Blume–Emery–Griffiths model on the bcc lattice, with J₁, J₂, J₃, K₁, h and D

The infinite bcc lattice consists of the integer points (x, y, z) with all three coordinates even or all odd, with metric R² = x² + y² + z². Each site has a spin S = 0 or ±1, and H = Σ J SᵢSⱼ + Σ K Sᵢ²Sⱼ² + Σ D Sᵢ² − Σ h Sᵢ, counting each pair once, with couplings labelled by symmetry class.

class | R² | example | pairs per site
1 | 3 | (0,0,0) to (1,1,1) | 4
2 | 4 | (0,0,0) to (2,0,0) | 3
3 | 8 | (0,0,0) to (2,2,0) | 6

Bound the ground-state energy per site, E₀, for (J₁, J₂, J₃, K₁, h, D) = (10, 7, −5, 7, 9, 35), (3, 2, −2, −2, 26, 1), (8, 6, −2, −4, 20, 15), (8, −2, 4, −6, 88, −9), (4, 1, 3, 1, 57, 15), (5, 3, 1, 4, 27, −4) and (5, 4, 1, 4, 41, 7).

With spatial averages M = ⟨S⟩, Q = ⟨S²⟩, C = ⟨SᵢSⱼ⟩ and X = ⟨Sᵢ²Sⱼ²⟩, the energy per site is E = 4J₁C₁ + 3J₂C₂ + 6J₃C₃ + 4K₁X₁ − hM + DQ. An inequality that holds in every state of a small cluster can be averaged over all the cluster's symmetry images. That makes it a linear constraint on these moments in any configuration, periodic or not. Below, a, b, c, … are the values on a cluster's sites, in order, and brackets give the classes of their pairs. Each step adds a constraint that the last optimum violates, and minimizes E again. The steps were picked from a wider search, with the final certificate known.

For (10, 7, −5, 7, 9, 35), E = −9M + 35Q + 40C₁ + 21C₂ − 30C₃ + 28X₁. Term by term, E ≥ −100 at the moments (M, Q, C₁, C₂, C₃, X₁) = (1, 0, −1, −1, 1, 0).
On the site a (0,0,0), the integer N = a has ⟨N⟩ = M and ⟨N²⟩ = Q, so N(N−1) ≥ 0 gives L₁ = −M + Q ≥ 0. It was −1 at the last optimum; now linear programming gives E ≥ −91 at (0, 0, −1, −1, 1, 0).
On (0,0,0), (2,2,0) [in class 3], (a−b)(a−b−1) ≥ 0 gives L₂ = Q − C₃ ≥ 0. It was −1; now E ≥ −65 at (1, 1, −1, −1, 1, 0).
On (0,0,0), (1,1,1) [in class 1], (a+b)(a+b−1) ≥ 0 gives L₃ = −M + Q + C₁ ≥ 0. It was −1; now E ≥ −56 at (0, 1, −1, −1, 1, 0).
On the sites of L₃, ab + a²b² ≥ 0 in all 3² states, so L₄ = C₁ + X₁ ≥ 0. It was −1; now E ≥ −28 at (0, 1, −1, −1, 1, 1).
On the tetrahedron a (0,0,0), b (2,0,0), c (1,−1,1), d (1,1,1) [ac, ad, bc, bd in class 1; ab, cd in 2], N = a+b+c+d has ⟨N⟩ = 4M and ⟨N²⟩ = 4Q + 8C₁ + 4C₂, so N(N−1) ≥ 0 gives L₅ = −M + Q + 2C₁ + C₂ ≥ 0. It was −2; now E ≥ −16 at (0, 1, 0, −1, 1, 0).
On the sites of L₃, −a² − b² + a²b² ≥ −1 in all 3² states, so L₆ = 1 − 2Q + X₁ ≥ 0. It was −1; now E ≥ −14 at (−1/2, 1/2, 0, −1, 1/2, 0).
On (0,0,0), (2,0,0) [in class 2], (a+b)(a+b+1) ≥ 0 gives L₇ = M + Q + C₂ ≥ 0. It was −1; now E ≥ −8 at (0, 1/2, 0, −1/2, 1/2, 0).
The certificate is E + 8 = 30L₂ + 10L₄ + 15L₅ + 8L₆ + 6L₇ + 10X₁, in which no term is negative. From above, a search of periodic cells suggests S = −1 where x + y + z ≡ 0 mod 4; S = +1 for 2; otherwise S = 0 (4-site cell). Per cell SᵢSⱼ sums to 0 over 16, −6 over 12 and 12 over 24 pairs, which matches the optimum, so E₀ = −8.
Relative to the ordering energy (a uniformly random configuration’s energy minus this one’s), 322/9 + 8 = 394/9, the gap went 210%, 190%, 130%, 110%, 46%, 18%, 14%, 0, and dropping one constraint reopens it to 50% (L₂), 23% (L₄), 46% (L₅), 18% (L₆) or 14% (L₇). For general couplings the multipliers are −6J₃ on L₂, 4J₁ − 3J₂ − h on L₄, (3J₂ + h)/2 on L₅, (3J₂ − 6J₃ − D)/2 on L₆, (3J₂ − h)/2 on L₇ and (3J₂ + 6J₃ + 8K₁ + 2h + D − 8J₁)/2 on X₁. Varying h alone, the proof holds for −1 ≤ h ≤ 19.

For (3, 2, −2, −2, 26, 1), E = −26M + Q + 12C₁ + 6C₂ − 12C₃ − 8X₁. With L₁ to L₇, E ≥ −45 at (1, 1, 0, 0, 1, 1).
On the sites of L₇, (a+b−1)(a+b−2) ≥ 0 gives L₈ = 1 − 3M + Q + C₂ ≥ 0. It was −1; now E ≥ −40 at (3/4, 1, −1/4, 1/4, 1, 1).
On the sites of L₃, −a − b + a² + b² + ab − a²b² ≥ 0 in all 3² states, so L₉ = −2M + 2Q + C₁ − X₁ ≥ 0. It was −3/4; now E ≥ −35 at (1/2, 1, 0, −1/2, 1, 1).
On the sites of L₇, −a − b + ab ≥ −1 in all 3² states, so L₁₀ = 1 − 2M + C₂ ≥ 0. It was −1/2; now E ≥ −33 at (2/5, 1, −1/5, −1/5, 1, 1).
On the sites of L₅, N = a+b+c+d has ⟨N⟩ = 4M and ⟨N²⟩ = 4Q + 8C₁ + 4C₂, so (N−1)(N−2) ≥ 0 gives L₁₁ = 1 − 6M + 2Q + 4C₁ + 2C₂ ≥ 0. It was −3/5; now E ≥ −32 at (1/2, 1, 0, 0, 1, 1).
The certificate is E + 32 = (16/3)L₉ + (8/3)L₁₀ + (5/3)L₁₁ + 13(1 − Q) + 12(1 − C₃) + (8/3)(1 − X₁). Take S = −1 where x + y + z ≡ 0 mod 4; otherwise S = +1 (4-site cell). Per cell SᵢSⱼ sums to 0 over 16, 0 over 12 and 24 over 24 pairs, which matches the optimum, so E₀ = −32.
Relative to the ordering energy, −26/9 + 32 = 262/9, the gap went 45%, 27%, 10%, 3.4%, 0, and dropping one constraint reopens it to 14% (L₉), 3.4% (L₁₀) or 3.4% (L₁₁). As M = 1/2 − (2/3)L₉ − (1/3)L₁₀ + (1/6)L₁₁ − (1 − Q) + (2/3)(1 − X₁), any configuration within ε of E₀ has 1/2 − (1/8)ε ≤ M ≤ 1/2 + (1/4)ε.

For (8, 6, −2, −4, 20, 15), E = −20M + 15Q + 32C₁ + 18C₂ − 12C₃ − 16X₁. With L₁ to L₁₁, E ≥ −31 at (1/4, 1, −1/8, −1/2, 1, 1).
The certificate is E + 31 = 16L₅ + 2L₁₀ + (1 − Q) + 12(1 − C₃) + 16(1 − X₁). Take S = −1 where x + y + z ≡ 0, 1 mod 4; otherwise S = +1 (4-site cell). Per cell SᵢSⱼ sums to 0 over 16, −12 over 12 and 24 over 24 pairs, and the moments are (0, 1, 0, −1, 1, 1), so E₀ = −31.
Relative to the ordering energy, 26/9 + 31 = 305/9, dropping one constraint reopens the gap to 52% (L₅) or 3.0% (L₁₀). The simpler choice of S = −1 where x ≡ 0 mod 2; otherwise S = +1 (2-site cell) has moments (0, 1, −1, 1, 1, 1), so the certificate's nonzero term is L₁₀ = 2, and it lies 2·2 = 4 above the lower bound.

For (8, −2, 4, −6, 88, −9), E = −88M − 9Q + 32C₁ − 6C₂ + 24C₃ − 24X₁. With L₁ to L₁₁, E ≥ −119 at (1, 1, 1, 1, −1, 1).
On the sites of L₂, (a+b)(a+b−1) ≥ 0 gives L₁₂ = −M + Q + C₃ ≥ 0. It was −1; now E ≥ −95 at (1, 1, 1, 1, 0, 1).
On the sites of L₂, −a − b + ab ≥ −1 in all 3² states, so L₁₃ = 1 − 2M + C₃ ≥ 0. It was −1, but (0, 1, −1, 1, −1, 1) still reaches −95.
On (0,0,0), (2,2,0), (1,1,1) [ac, bc in 1; ab in 3], (a+b+c)(a+b+c−1) ≥ 0 gives L₁₄ = −3M + 3Q + 4C₁ + 2C₃ ≥ 0. It was −3; now E ≥ −87 at (1/3, 1, −1/3, 1, −1/3, 1).
On (0,0,0), (2,0,0), (0,2,0) [ab, ac in 2; bc in 3], (b+c−a)(b+c−a−1) ≥ 0 gives L₁₅ = −M + 3Q − 4C₂ + 2C₃ ≥ 0. It was −2; now E ≥ −84 at (1/3, 1, −1/3, 1/2, −1/3, 1).
On the tetrahedron a (0,0,0), b (2,0,0), c (0,2,0), d (0,0,2), add these lines, whose means follow the arrows:
  a − (b + c + d) → −2M
  −(ab + ac + ad) → −3C₂
  bc + bd + cd → 3C₃
Over 3⁴ states the least sum is −2, so L₁₆ = 2 − 2M − 3C₂ + 3C₃ ≥ 0. It was −7/6; now E ≥ −569/7 at (5/14, 1, −2/7, 1/7, −2/7, 1).
On the centred tetrahedron a (0,0,0), b (2,2,0), c (1,1,1), d (2,0,2), e (0,2,2) [ac, bc, cd, ce in 1; ab, ad, ae, bd, be, de in 3], N = a+b+c+d+e has ⟨N⟩ = 5M and ⟨N²⟩ = 5Q + 8C₁ + 12C₃, so (N−2)(N−3) ≥ 0 gives L₁₇ = 6 − 25M + 5Q + 8C₁ + 12C₃ ≥ 0. It was −51/14; now E ≥ −387/5 at (3/5, 1, 1/5, 7/15, 1/5, 1).
The certificate is E + 387/5 = (352/15)L₉ + (26/5)L₁₃ + 2L₁₆ + (16/15)L₁₇ + (919/15)(1 − Q) + (8/15)(1 − X₁). Take S = −1 where 2x + z ≡ 0 mod 5; otherwise S = +1 (5-site cell). Per cell SᵢSⱼ sums to 4 over 20, 7 over 15 and 6 over 30 pairs, which matches the optimum, so E₀ = −387/5.
Relative to the ordering energy, −50/3 + 387/5 = 911/15, the gap went 68%, 29%, 29%, 16%, 11%, 6.4%, 0, and dropping one constraint reopens it to 29% (L₉), 1.5% (L₁₃), 2.3% (L₁₆) or 6.4% (L₁₇). The simpler choice of S = −1 where 3x − z ≡ 0 mod 8; otherwise S = +1 (4-site cell) has moments (1/2, 1, 0, 1/3, 1/6, 1), so the certificate's nonzero terms are L₁₃ = 1/6, L₁₆ = 1/2 and L₁₇ = 1/2, and it lies (26/5)·(1/6) + 2·(1/2) + (16/15)·(1/2) = 12/5 above the lower bound.

For (4, 1, 3, 1, 57, 15), E = −57M + 15Q + 16C₁ + 3C₂ + 18C₃ + 4X₁. With L₁ to L₁₇, E ≥ −14 at (1/2, 1/2, 1/4, 0, 1/6, 0).
On the sites of L₃, −ab + a²b² ≥ 0 in all 3² states, so L₁₈ = −C₁ + X₁ ≥ 0. It was −1/4; now E ≥ −55/4 at (5/8, 5/8, 1/4, 1/4, 3/8, 1/4).
On a (1,1,−1), b (0,0,0), c (2,0,0), d (0,2,0), e (1,1,1) [ab, ac, ad, be, ce, de in 1; ae, bc, bd in 2; cd in 3], N = a+b+c+d+e has ⟨N⟩ = 5M and ⟨N²⟩ = 5Q + 12C₁ + 6C₂ + 2C₃, so (N−2)(N−3) ≥ 0 gives L₁₉ = 6 − 25M + 5Q + 12C₁ + 6C₂ + 2C₃ ≥ 0. It was −5/4; now E ≥ −685/52 at (31/52, 31/52, 5/26, 25/52, 19/52, 5/26).
On the sites of L₁₄, (a+b+c−1)(a+b+c−2) ≥ 0 gives L₂₀ = 2 − 9M + 3Q + 4C₁ + 2C₃ ≥ 0. It was −1/13; now E ≥ −105/8 at (5/8, 5/8, 1/4, 11/24, 3/8, 1/4).
On the sites of L₁₇, N = a+b+2c+d+e has ⟨N⟩ = 6M and ⟨N²⟩ = 8Q + 16C₁ + 12C₃, so (N−3)(N−4) ≥ 0 gives L₂₁ = 6 − 21M + 4Q + 8C₁ + 6C₃ ≥ 0. It was −3/8; now E ≥ −13 at (1/2, 1/2, 1/8, 1/3, 1/4, 1/8).
The certificate is E + 13 = (23/6)L₁ + (7/6)L₁₇ + 4L₁₈ + (1/2)L₁₉ + (1/2)L₂₀ + (1/3)L₂₁. Take S = +1 where 3x − z ≡ 0, 2 mod 8; otherwise S = 0 (4-site cell). Per cell SᵢSⱼ sums to 2 over 16, 4 over 12 and 6 over 24 pairs, which matches the optimum, so E₀ = −13.
Relative to the ordering energy, 106/9 + 13 = 223/9, the gap went 4.0%, 3.0%, 0.70%, 0.50%, 0, and dropping one constraint reopens it to 6.6% (L₁₇), 3.0% (L₁₈), 1.7% (L₁₉), 0.16% (L₂₀) or 0.50% (L₂₁). Dropping just L₁ costs nothing. As M = 1/2 − (7/12)L₁ + (1/12)L₁₇ + (1/2)L₂₀ − (1/3)L₂₁, any configuration within ε of E₀ has 1/2 − ε ≤ M ≤ 1/2 + ε.

For (5, 3, 1, 4, 27, −4), E = −27M − 4Q + 20C₁ + 9C₂ + 6C₃ + 16X₁. With L₁ to L₂₁, E ≥ −97/8 at (1/4, 1/2, 0, −1/4, −3/16, 0).
On the rhombus a (1,−1,−1), b (0,0,0), c (2,0,0), d (1,1,1), add:
  −2(a + b + c + d) → −8M
  2(ab + ac + bd + cd) → 8C₁
  2bc → 2C₂
  2ad → 2C₃
  a²b² + a²c² + b²d² + c²d² → 4X₁
Over 3⁴ states the least sum is −2, so L₂₂ = 1 − 4M + 4C₁ + C₂ + C₃ + 2X₁ ≥ 0. It was −7/16; now E ≥ −171/16 at (3/16, 9/16, 1/8, −5/8, −3/8, 1/8).
On the sites of L₇, (a+b)(a+b−1) ≥ 0 gives L₂₃ = −M + Q + C₂ ≥ 0. It was −1/4; now E ≥ −7089/716 at (251/716, 399/716, 41/358, −37/179, −14/179, 41/358).
On the sites of L₂₂, add:
  −2(a + b + c + d) → −8M
  ab + ac + bd + cd → 4C₁
  2bc → 2C₂
  2ad → 2C₃
  a²b² + a²c² + b²d² + c²d² → 4X₁
Over 3⁴ states the least sum is −2, so L₂₄ = 1 − 4M + 2C₁ + C₂ + C₃ + 2X₁ ≥ 0. It was −41/179; now E ≥ −19/2 at (1/4, 1/2, 0, −1/4, 1/4, 0).
On the tetrahedron a (0,0,0), b (2,0,0), c (1,−1,1), d (1,1,1), add:
  −2(a + b + c + d) → −8M
  ac + ad + bc + bd → 4C₁
  2(ab + cd) → 4C₂
  a²c² + a²d² + b²c² + b²d² → 4X₁
Over 3⁴ states the least sum is −2, so L₂₅ = 1 − 4M + 2C₁ + 2C₂ + 2X₁ ≥ 0. It was −1/2, but (0, 1/2, 0, −1/2, −1/2, 0) still reaches −19/2.
On a (0,0,0), b (2,0,0), c (0,2,0), d (2,2,0), e (1,1,1), add:
  −(a + b + c + d) → −4M
  −2e² → −2Q
  ab + ac + bd + cd → 4C₂
  ad + bc → 2C₃
  a²e² + b²e² + c²e² + d²e² → 4X₁
Over 3⁵ states the least sum is −2, so L₂₆ = 1 − 2M − Q + 2C₂ + C₃ + 2X₁ ≥ 0. It was −1; now E ≥ −35/4 at (1/4, 1/2, 0, 0, 0, 0).
The certificate is E + 35/4 = (13/8)L₆ + (1/8)L₁₈ + (59/16)L₂₂ + (25/16)L₂₄ + (9/8)L₂₅ + (3/4)L₂₆. Take S = −1 at (0,0,0); S = +1 at (2,0,0), (0,2,0), (0,0,2); otherwise S = 0, with periods (2,2,2), (2,−2,2), (−2,2,2) (8-site cell). Per cell SᵢSⱼ sums to 0 over 32, 0 over 24 and 0 over 48 pairs, which matches the optimum, so E₀ = −35/4.
Relative to the ordering energy, 40/9 + 35/4 = 475/36, the gap went 26%, 15%, 8.7%, 5.7%, 5.7%, 0, and dropping one constraint reopens it to 12% (L₆), 8.2% (L₂₂), 1.4% (L₂₄), 3.4% (L₂₅) or 5.7% (L₂₆). Dropping just L₁₈ costs nothing. For general couplings the multipliers are (h − 6J₂ − 12J₃ − 4D)/8 on L₆, (32K₁ + 4D − 6J₂ − 12J₃ − 3h)/8 on L₁₈, (32J₁ + 6J₂ + 12J₃ + 32K₁ − 9h + 4D)/16 on L₂₂, (36J₃ + 13h − 32J₁ − 30J₂ − 32K₁ − 4D)/16 on L₂₄, (6J₂ − 36J₃ + h)/8 on L₂₅ and (6J₂ + 12J₃ − h)/4 on L₂₆. Varying h alone, the proof holds for 326/13 ≤ h ≤ 82/3.

For (5, 4, 1, 4, 41, 7), E = −41M + 7Q + 20C₁ + 12C₂ + 6C₃ + 16X₁. With L₁ to L₂₆, E ≥ −17/2 at (1/4, 1/4, 0, 0, 0, 0).
On a cluster of 6 sites, optimized weights (not listed), checked on all 3⁶ states, give L₂₇ = 3 − 18M + 4Q + 14C₁ + 7C₂ + 2C₃ + 2X₁ ≥ 0. It was −1/2; now E ≥ −33/4 at (3/8, 3/8, 0, 1/4, 1/4, 0).
The certificate is E + 33/4 = 5L₁ + (1/2)L₄ + L₁₈ + 5L₂₄ + (7/4)L₂₅ + (1/2)L₂₇. Take S = +1 at (0,0,0), (2,0,0), (0,2,0); otherwise S = 0, with periods (2,2,2), (2,−2,2), (−2,2,2) (8-site cell). Per cell SᵢSⱼ sums to 0 over 32, 6 over 24 and 12 over 48 pairs, which matches the optimum, so E₀ = −33/4.
Relative to the ordering energy, 106/9 + 33/4 = 721/36, the gap went 1.2%, 0, and dropping one constraint reopens it to 0.18% (L₁₈), 1.7% (L₂₄) or 1.2% (L₂₇). Dropping just L₁, L₄ or L₂₅ costs nothing. As C₁ = (1/2)L₄ − (1/2)L₁₈, any configuration within ε of E₀ has −(1/2)ε ≤ C₁ ≤ ε.

The searches whose results were kept took 1 s.